A moment bootstrap for the spinless t–V model on the chain at n = 1/3

Spinless fermions move on an infinite one-dimensional lattice. The bonds are j–(j+1). Each site has two bonds.

  H = Σ_bonds [−t T_ij + V n_i n_j],

with T_ij = c†_i c_j + h.c. and n_i = c†_i c_i. Here t = 1 and V = 0.5. There are n = 1/3 fermions per site, and e is the ground-state energy per site. Which families of operators raise the lower bound on e most?

Bounds on e are rounded outwards (lower ones down, upper ones up). Gaps and percentages come from the rounded bounds.

For any operators O_a, the matrix ⟨O_a† O_b⟩ is positive semidefinite. The expectation values (moments) of a ground state averaged over the symmetries of H obey this. So the least energy of all symmetric moments that do, and that have the given density, is a lower bound, which a sum of squares certifies. The equation of motion
  [c_1, H] = −[c_0 + c_2] + 0.5 [n_0 + n_2] c_1
suggests which O to try.

Positive density matrices on single bonds, kept throughout, give e ≥ −0.66667. At that optimum the amplitudes g = ⟨c†_i c_j⟩ around a site have Σg² = 2 × 0.333² ≈ 0.222, about at Pauli's limit ⟨n⟩(1 − ⟨n⟩) = 0.333 × 0.667 ≈ 0.222. Operators are taken from windows: those of radius 0 to 15, counted in bonds, around the sites 0 1 2 3 4 5 6 7 hold 8, 10, 12, 14, …, 36 and 38 sites. Taking as O every c_i and c†_i in the largest window gives −0.55193. With windows of radius 0, 1, 2, 3, 5, 8, 12 and 15 this bound is −0.56269, −0.55891, −0.55768, −0.55539, −0.55414, −0.55291, −0.55217 and −0.55193.

Upper bounds come from trial states. Uncorrelated sites, filled at random, have energy 1/18. A Hartree–Fock state with about equal densities on all sites gives e ≤ −0.53376. Matrix-product states of bond dimension 16 and 40 give e ≤ −0.53537 and −0.53544. A gap is the distance from a lower bound to −0.53544, relative to the energy 1/18 + 0.53544 ≈ 0.59100 gained over the uncorrelated sites.

Each round now tries every remaining family and keeps the best. One-site operators fill the window of radius 7, and the others that of radius 6, which has 19 bonds. Here a pair i, j is a bond; a triple i, j, k is any three connected sites; l is two bonds from i; ñ_i = n_i − ½. Adjoints are included. The 6-site ρ is the density matrix of the sites 0 1 2 3 4 5. A ground state also has ⟨[H, O]⟩ = 0, which is tried for number-conserving O of low degree whose equation needs no new moments. Each entry is the rise of the rounded lower bound, in percent of the distance 0.01649 from −0.55193 to the upper bound, and 0 stands for anything under 0.05.
family | new moments at first | round 1 | round 2 | round 3 | round 4
{n_i, c†_i c_j} | 74 | 15.0 | 0 | 0 | 0.1
c_i c_j | 18 | 0 | 0 | 0 | 0
ñ_i c_j | 107 | 74.5 | kept | kept | kept
ñ_i ñ_j | 18 | 0 | 0 | 0 | 0
c†_i c_j c_k | 180 | 0 | 14.1 | kept | kept
c_i c_j c_k | 21 | 0 | 0 | 0.1 | 0
ñ_i c_l | 104 | 0 | 12.9 | 1.5 | 1.0
6-site ρ | 200 | 65.7 | 8.2 | 1.6 | kept
⟨[H, O]⟩ = 0 | 0 | no equations | no equations | 0 | 0
Once ñ_i c_j is in, the gain from c†_i c_j c_k grows from 0% to 14.1%. Once ñ_i c_j is in, the gain from ñ_i c_l grows from 0% to 12.9%. Most of what 6-site ρ offered in round 1 is also supplied by ñ_i c_j. Most of what {n_i, c†_i c_j} offered in round 1 is also supplied by ñ_i c_j.

In the ladder each row adds to those above it. The last columns are some uncertified means at one optimum. Sums and limits use their unrounded values.
added | moments | largest matrix | seconds for this solve alone | lower bound | gap | T_ij | n_i n_j | Σg² | Pauli's limit
bonds only | 3 | 2 | <0.1 | −0.66667 | 22% | 0.667 | 0.000 | 0.222 | 0.222
c_i | 39 | 38 | <0.1 | −0.55193 | 2.8% | 0.552 | 0.000 | 0.152 | 0.222
ñ_i c_j | 146 | 76 | 0.3 | −0.53964 | 0.71% | 0.548 | 0.017 | 0.150 | 0.222
c†_i c_j c_k | 418 | 130 | 2 | −0.53732 | 0.32% | 0.550 | 0.025 | 0.151 | 0.222
6-site ρ | 564 | 130 | 2 | −0.53706 | 0.27% | 0.550 | 0.026 | 0.151 | 0.222
ñ_i c_l | 792 | 166 | 5 | −0.53689 | 0.25% | 0.550 | 0.026 | 0.151 | 0.222
all the others at once | 922 | 166 | 5 | −0.53688 | 0.24% | 0.550 | 0.026 | 0.151 | 0.222

From the bound −0.53689 after round 4, leaving out c_i costs 0.00169; c†_i c_j c_k costs 0.00023; 6-site ρ costs 0.00019; ñ_i c_l costs 0.00017; ñ_i c_j costs 0.00014.

Result: −0.53688 ≤ e ≤ −0.53544, a gap of 0.24%.